Bounds on the charge gap of an acyclic C₁₀H₁₂ non-Kekulé diradical in the Pariser–Parr–Pople model

The molecule is C₁₀H₁₂, with the SMILES [CH2]C=C(C=CC=C)C([CH2])=C. Its 10 carbons, numbered in that order, have one π orbital each, and the nine bonds are 1–2–…–7, 8–9, 3–8 and 8–10. The Hamiltonian is H = −t Σ hᵢⱼ + U Σ nᵢ↑nᵢ↓ + Σ Vᵢⱼ(nᵢ − 1)(nⱼ − 1), where hᵢⱼ = Σσ (c†ᵢσ cⱼσ + h.c.) hops along a bond. Here t = 2.4 eV and U = 11.26 eV. The geometry is idealized as flat, with bonds of 1.4 Å and 120° angles; 1–2–3–4, 8–3–4–5, 2–3–8–9, 3–4–5–6 and 4–5–6–7 are trans. The last sum has each pair of atoms once. At r Å apart, Vᵢⱼ is Ohno's form U/√(1 + (Ur/14.4)²) rounded to 0.01 eV, which at the shortest distances gives 7.59 eV at 1.40 Å, 5.25 eV at 2.425 Å and 4.68 eV at 2.80 Å.

E(N) is the lowest energy of this finite lattice model with N π electrons and any spin. We bound Δ = E(11) + E(9) − 2E(10), the model's ionization energy less its electron affinity.

Bounds are rounded outwards (lower ones down, upper ones up). Differences and percentages come from the printed numbers.

The Hückel levels are ±5.1042, ±3.7834, ±2.8731, ±1.7939 and 0 (twice) eV, so 10 free electrons leave an open shell, with two in the two orbitals at 0 eV. The interaction alone is least for occupations such as 1111111110, 1111111111 and 2111111111, with 9, 10 and 11 electrons. The graph is bipartite, so particle–hole symmetry gives E(11) = E(9) + 11.26 eV.

energy | N = 9 | N = 10 | N = 11 | second difference
free electrons | −27.1092 | −27.1092 | −27.1092 | 0.0000
least interaction energy | 0 | 0 | 11.26 | 11.26
best determinant found (upper bounds) | −20.451 | −18.032 | −9.191 | 6.422
Lanczos vector (upper bounds) | −21.616 | −19.140 | −10.356 | 6.308

The Lanczos vectors have spins 1/2, 1 and 1/2. To prove Δ > 0, lower bounds on E(9) and E(11) must add up to more than 2×(−19.140) = −38.280 eV. For each N we minimize ⟨H⟩ over moments for which ⟨A†B⟩ is a positive semidefinite matrix and ⟨A†(Σnᵢ − N)⟩ = 0, and verify the dual solution in interval arithmetic. For N = 9 and 11 every multiplet has a member with total Sᶻ = ½, so that is fixed too. Rung 0 draws A and B from 1, cᵢσ, nᵢ, nᵢ↑nᵢ↓, cᵢ↑cᵢ↓ and the spins Sᵢ, and each later rung adds a family, all together with adjoints, spin-rotated images and i ↔ j.

rung | added | most moments | seconds | E(9) ≥ | E(10) ≥ | E(11) ≥ | Δ ≥ | Δ ≤
0 | – | 615 | 0.7 | −28.732 | −27.110 | −17.472 | −7.924 | 22.248
1 | nᵢ↓cᵢ↑ on the 10 atoms | 885 | 1.2 | −25.358 | −22.753 | −14.098 | −1.176 | 13.534
2 | c†ᵢσ cⱼσ′ and cᵢσ cⱼσ′ on the 9 bonds | 2153 | 14 | −22.855 | −20.264 | −11.595 | 3.830 | 8.556
3 | Sᶻᵢcⱼ↑ + S⁻ᵢcⱼ↓ on the 9 bonds | 2937 | 24 | −22.568 | −19.812 | −11.308 | 4.404 | 7.652
4 | nᵢcⱼ↑ on the 9 bonds | 4177 | 58 | −22.338 | −19.669 | −11.078 | 4.864 | 7.366

Rung 2 is the first to prove Δ > 0. By the last, 10 electrons are favoured over both 9 and 11 for every chemical potential between −19.140 + 22.338 = 3.198 and −11.078 + 19.140 = 8.062 eV. The last brackets on the three energies are 0.722, 0.529 and 0.722 eV wide, which makes that on Δ 2.502 eV wide, or 40% of the trial states' |Δ|.

Rung 3 gives these bounds when it is told less about the sector.

rung 3 with | E(9) ≥ | E(10) ≥ | E(11) ≥ | Δ ≥ | Δ ≤
no condition on Sᶻ | −22.696 | −19.812 | −11.436 | 4.148 | 7.652
only ⟨Σnᵢ⟩ = N | −22.697 | −19.812 | −11.437 | 4.146 | 7.652

These are some of the last rung's uncertified moments, with the trial states' in brackets.

moment | N = 9 | N = 10 | N = 11
⟨n₁⟩ | 0.825 (0.763) | 1.000 (1.000) | 1.175 (1.237)
⟨n₂⟩ | 1.001 (1.046) | 1.000 (1.000) | 0.999 (0.954)
⟨n₃⟩ | 0.874 (0.744) | 1.000 (1.000) | 1.126 (1.256)
⟨n₄⟩ | 0.971 (1.031) | 1.000 (1.000) | 1.029 (0.969)
⟨n₅⟩ | 0.836 (0.767) | 1.000 (1.000) | 1.164 (1.233)
⟨n₆⟩ | 0.986 (1.023) | 1.000 (1.000) | 1.014 (0.977)
⟨n₇⟩ | 0.795 (0.769) | 1.000 (1.000) | 1.205 (1.231)
Σ⟨nᵢ↑nᵢ↓⟩ | 1.297 (1.421) | 1.583 (1.606) | 2.297 (2.421)

For the plain Hubbard model on the same graph, in units of t, rung 2 gives:

model | E(9) | E(10) | E(11) | Δ ≥ | trial Δ | Δ ≤
Hubbard, U = 1t | [−9.710, −9.565] | [−9.464, −9.194] | [−8.710, −8.565] | −0.032 | 0.258 | 0.798
Hubbard, U = 2t | [−8.559, −8.200] | [−7.975, −7.487] | [−6.559, −6.200] | −0.144 | 0.574 | 1.550
Hubbard, U = 4t | [−7.056, −6.341] | [−5.870, −5.137] | [−3.056, −2.341] | 0.162 | 1.592 | 3.058